Temple and Schur bounds for Fe₅ as a 5-site fragment of the triangular lattice

Sites 1, 3, 4 are Fe²⁺ (s = 2); sites 2, 5 are Fe³⁺ (s = 5/2). H = Σ J Sᵢ·Sⱼ over 6 bonds (model values, cm⁻¹):
J = 25 on 1–2
J = 22 on 2–3
J = 20 on 2–4, 3–5
J = −2 on 1–3, 3–4
Bound E(S), the lowest energy of total spin S, and find the ground state's spin.

Bounds are rounded outwards (lower ones down, upper ones up), and the squared elements w and the terms of Schur's sum are rounded up. Errors and differences come from the printed numbers.

With S(…) summing spins, H is H₀ = −2 S(1,4)·S₃ + 22 S(1,3,4)·S₂ plus V = 3 S₁·S₂ − 2 S₂·S₄ + 20 S₃·S₅. If S(1,4), S(1,3,4) and S(1,2,3,4) have spins a, b and c, H₀ has Kambe's levels ε = a(a+1) − 12 b(b+1) + 11 c(c+1) − 90.25. Piece by piece,
  3 S₁·S₂ ≥ −3×2×(5/2 + 1) = −21
  −2 S₂·S₄ ≥ −2×(5/2)×2 = −10
  20 S₃·S₅ ≥ −20×2×(5/2 + 1) = −140
So V ≥ −21 − 10 − 140 = −171.

By Weyl, a sector's nth level is at least its nth ε − 171; ρ is this bound for n = 2. Its first Kambe state has ⟨H⟩ = η ≥ E, where each bond of V adds J × projection factors × the dot product of the groups it joins. V's squared elements w to other states follow from 6j symbols, and only nonzero ones are listed. Temple gives E ≥ η − Σw/(ρ − η) if η < ρ. The Schur complement gives E ≥ L if L < ρ and Σ w/(ε − 171 − L) ≤ η − L.

S = 1, 51 multiplets: (a, b, c) = (4, 6, 7/2) at ε = −401, (3, 5, 5/2) at −342, (4, 5, 5/2) at −334, (2, 4, 3/2) at −283, …
  η = −401 + 3×(1/3)×(−35/2) − 2×(1/3)×(−35/2) + 20×(14/27)×(−45/4) = −523.5, and ρ = −513.
  To (4, 5, 5/2) at −334: w = 20²×260/231 < 450.3
  To (3, 5, 7/2) at −265: w = (3 + 2)²×455/264 < 43.09
  To (4, 5, 7/2) at −257: w = (7×3 − 7×2 + 10×20)²×65/5544 < 502.4
  Temple: E ≥ −523.5 − 995.79/10.5 ≥ −618.34, worse than Weyl's −572.
  Schur: L = −540.91 works, as 450.3/35.91 + 43.09/104.91 + 502.4/112.91 ≤ 12.54 + 0.411 + 4.45 = 17.401 ≤ 17.41.

S = 2, 75 multiplets: (a, b, c) = (4, 6, 7/2) at ε = −401, (3, 5, 5/2) at −342, (4, 5, 5/2) at −334, (4, 6, 9/2) at −302, …
  η = −401 + 3×(1/3)×(−35/2) − 2×(1/3)×(−35/2) + 20×(14/27)×(−37/4) = −27149/54, between −502.7593 and −502.7592, and ρ = −513.
  To (4, 5, 5/2) at −334: w = 20²×234/77 < 1215.6
  To (4, 6, 9/2) at −302: w = 20²×350/729 < 192.05
  To (3, 5, 7/2) at −265: w = (3 + 2)²×455/264 < 43.088
  To (4, 5, 7/2) at −257: w = (63×3 − 63×2 + 74×20)²×65/449064 < 344.62
  To (4, 5, 9/2) at −158: w = 20²×50/8019 < 2.4941
  Temple fails, as η ≥ ρ.
  Schur: L = −541.92 works, as 1215.6/36.92 + 192.05/68.92 + 43.088/105.92 + 344.62/113.92 + 2.4941/212.92 ≤ 32.9253 + 2.7866 + 0.4068 + 3.0252 + 0.0118 = 39.1557 ≤ 39.1607.

S = 3, 85 multiplets: (a, b, c) = (4, 6, 7/2) at ε = −401, (3, 5, 5/2) at −342, (4, 5, 5/2) at −334, (4, 6, 9/2) at −302, …
  η = −401 + 3×(1/3)×(−35/2) − 2×(1/3)×(−35/2) + 20×(14/27)×(−25/4) = −25469/54, between −471.649 and −471.648, and ρ = −513.
  To (4, 5, 5/2) at −334: w = 20²×390/77 < 2026
  To (4, 6, 9/2) at −302: w = 20²×770/729 < 422.5
  To (3, 5, 7/2) at −265: w = (3 + 2)²×455/264 < 43.09
  To (4, 5, 7/2) at −257: w = (63×3 − 63×2 + 50×20)²×65/449064 < 163.6
  To (4, 5, 9/2) at −158: w = 20²×10/729 < 5.487
  Temple fails, as η ≥ ρ.
  Schur: L = −539.2 works, as 2026/34.2 + 422.5/66.2 + 43.09/103.2 + 163.6/111.2 + 5.487/210.2 ≤ 59.24 + 6.383 + 0.418 + 1.472 + 0.027 = 67.54 ≤ 67.551.

S = 0, 18 multiplets: (a, b, c) = (3, 5, 5/2) at ε = −342, (4, 5, 5/2) at −334, (2, 4, 5/2) at −228, (3, 4, 5/2) at −222, …
  η = −342 + 3×(3/10)×(−15) − 2×(3/10)×(−15) + 20×(24/35)×(−35/4) = −466.5, and ρ = −505.
  To (4, 5, 5/2) at −334: w = (3 + 2)²×3/4 = 18.75
  To (2, 4, 5/2) at −228: w = (3 + 2)²×55/21 < 65.48
  To (3, 4, 5/2) at −222: w = (3 − 2 + 2×20)²×11/24 < 770.5
  To (4, 4, 5/2) at −214: w = (3 + 2)²×1/168 < 0.1489
  Temple fails, as η ≥ ρ.
  Schur: L = −505.6 works, as 18.75/0.6 + 65.48/106.6 + 770.5/112.6 + 0.1489/120.6 ≤ 31.25 + 0.615 + 6.843 + 0.002 = 38.71 ≤ 39.1.

Diagonalization certifies −530.202 ≤ E(1) ≤ −530.201. Errors from that upper end, relative to η − E ≈ −523.5 + 530.201 = 6.701, with Schur and Ritz keeping the lowest Kambe states exactly:
  Weyl: ≥ −572 (624%)
  Temple: ≥ −618.34 (1315%)
  1 state: ≥ −540.91 (160%), ≤ −523.5 (100%)
  2 states: ≥ −541.02 (161%), ≤ −523.50 (100%)
  3 states: ≥ −532.43 (33%), ≤ −527.35 (43%)
  5 states: ≥ −532.43 (33%), ≤ −527.35 (43%)
  9 states: ≥ −530.51 (4.6%), ≤ −529.86 (5.1%)
  16 states: ≥ −530.234 (0.49%), ≤ −530.143 (0.87%)
Schur's bound holds at every size, but need not rise with it.
Second-order perturbation theory, −523.5 − 450.3/67 − 43.09/136 − 502.4/144 ≈ −534.03, is too low by 57% of η − E.

For other spins Weyl gives E(4) ≥ −572 from (4, 6, 7/2), E(5) ≥ −572 from (4, 6, 7/2), E(6) ≥ −572 from (4, 6, 7/2), E(7) ≥ −473 from (4, 6, 9/2), and no less for the rest. Schur improves that to E(4) ≥ −532.26, E(5) ≥ −520.93 and E(6) ≥ −476.5. That leaves S = 1, 2, 3 and 4 open. With every sector diagonalized, E(1) ≤ −530.201 and any other spin has E ≥ −516.901, so 1 is lowest, by at least 13.3 cm⁻¹.